Anisotropic three-photon Rabi model with a Kerr term: bounds on ⟨σz⟩

A doublet (σz = ±1, σ₊ = σ₋† = |↑⟩⟨↓|) couples to an untruncated oscillator a. In units of a's quantum,
H = a†a + 1.5σz + 0.25a†²a² + 0.02(a³σ₊ + a†³σ₋) + 0.05(a†³σ₊ + a³σ₋).
Enclose ⟨σz⟩ in the lowest of the states that H connects to |0,↓⟩ (no quanta).

Bounds are rounded outwards (lower ones down, upper ones up), and pivots are rounded down. Widths come from the printed numbers.

a³σ₊ annihilates |0,↓⟩, and a†³σ₊ and a†³σ₋ alternately generate |0,↓⟩, |3,↑⟩, |6,↓⟩, |9,↑⟩, |12,↓⟩, …. In this chain d(n) = ⟨n|H|n⟩ and β(n) = ⟨n−1|H|n⟩², counting sites from 0.
|6j,↓⟩: d(2j) = 6j − 1.5 + 0.25(6j)(6j−1) = 9j² + 4.5j − 1.5, β(2j) = 0.0004(6j)(6j−1)(6j−2).
|6j+3,↑⟩: d(2j+1) = (6j+3) + 1.5 + 0.25(6j+3)(6j+2) = 9j² + 13.5j + 6, β(2j+1) = 0.0025(6j+3)(6j+2)(6j+1).
Thus d = −1.5, 6, 12, 28.5, 43.5, 69, 93, 127.5, … and β = 0, 0.015, 0.048, 1.26, 0.528, 6.825, 1.9584, 19.95, ….

The lowest state is a trial state for H + εσz, whose lowest level therefore obeys E(ε) ≤ E(0) + ε⟨σz⟩. So E(0) is needed from above, and E(±ε) from below. The state ψ = (200, −3) has Σψ² = 40009 and Σdψ² = −60000 + 54 = −59946, and the links subtract 2(600√0.015) ≥ 146.9, so ⟨H⟩ ≤ (−59946 − 146.9)/40009 ≤ −1.5019. Its own value of σz, (−40000 + 9)/40009 ≈ −1.00, is no bound.

For ε = 0.05, d(2j) = 9j² + 4.5j − 1.55 and d(2j+1) = 9j² + 13.5j + 6.05. For any weight q > 0, a link can lower the energy by at most qψ(n)² + (β/q)ψ(n−1)², by a completed square. So H ≥ diag R, with R(n) = d(n) − q(n) − β(n+1)/q(n+1) and q(0) = 0. The weights q(2j) = 0.25(6j)(6j−1) and q(2j+1) = 0.25(6j+3)(6j+2) give
R(2j) = 9j² + 4.5j − 1.55 − 0.25(6j)(6j−1) − 0.01(6j+1) = 5.94j − 1.56,
R(2j+1) = 9j² + 13.5j + 6.05 − 0.25(6j+3)(6j+2) − 0.0016(6j+4) = 5.9904j + 4.5436.
Beyond site 3, R(n) ≥ R(4) = 10.32 ≥ x = −1.5521, so there the pivots of H − x, eliminated inwards by p(n) = d(n) − x − β(n+1)/p(n+1), are at least q(n). From q(4) = 33, rounding down:
p(3): 30.1021 − 0.528/33 → 30.0861
p(2): 13.5021 − 1.26/30.0861 → 13.4602
p(1): 7.6021 − 0.048/13.4602 → 7.5985
p(0): 0.0021 − 0.015/7.5985 → 0.0001
All are positive, so E(0.05) ≥ −1.5521.

For ε = −0.05, d(2j) = 9j² + 4.5j − 1.45 and d(2j+1) = 9j² + 13.5j + 5.95. The same q gives R(2j) = 5.94j − 1.46 and R(2j+1) = 5.9904j + 4.4436. Beyond site 3, R(n) ≥ R(4) = 10.42 ≥ x = −1.4522, and from q(4) = 33:
p(3): 29.9022 − 0.528/33 → 29.8862
p(2): 13.5022 − 1.26/29.8862 → 13.46
p(1): 7.4022 − 0.048/13.46 → 7.3986
p(0): 0.0022 − 0.015/7.3986 → 0.0001
So E(−0.05) ≥ −1.4522.

Hence ⟨σz⟩ ≥ (−1.5521 + 1.5019)/0.05 = −1.004 (which is trivial) and ⟨σz⟩ ≤ (−1.5019 + 1.4522)/0.05 = −0.994. With more digits in the energies:
last site kept | ε | lower | upper | width/range of σz
1 | ±0.1 | −0.999498 | −0.999434 | 3.2e-5
1 | ±0.01 | −0.99964 | −0.99929 | 1.8e-4
1 | ±0.001 | −1.0012 | −0.9977 | 0.0018
3 | ±0.1 | −0.999481 | −0.999451 | 1.5e-5
3 | ±0.01 | −0.9994681 | −0.9994651 | 1.5e-6
3 | ±0.001 | −0.99946680 | −0.99946640 | 2.0e-7
5 | ±0.1 | −0.999481 | −0.999451 | 1.5e-5
5 | ±0.01 | −0.9994681 | −0.9994651 | 1.5e-6
5 | ±0.001 | −0.99946680 | −0.99946640 | 2.0e-7

The curvature −E″(0) ≈ 2.8e-4 adds about 2.8e-4|ε| to the width at small ε, while errors in the energies are divided by |ε|. From the row with last site 5 and ε = ±0.001, −0.99946680 ≤ ⟨σz⟩ ≤ −0.99946640.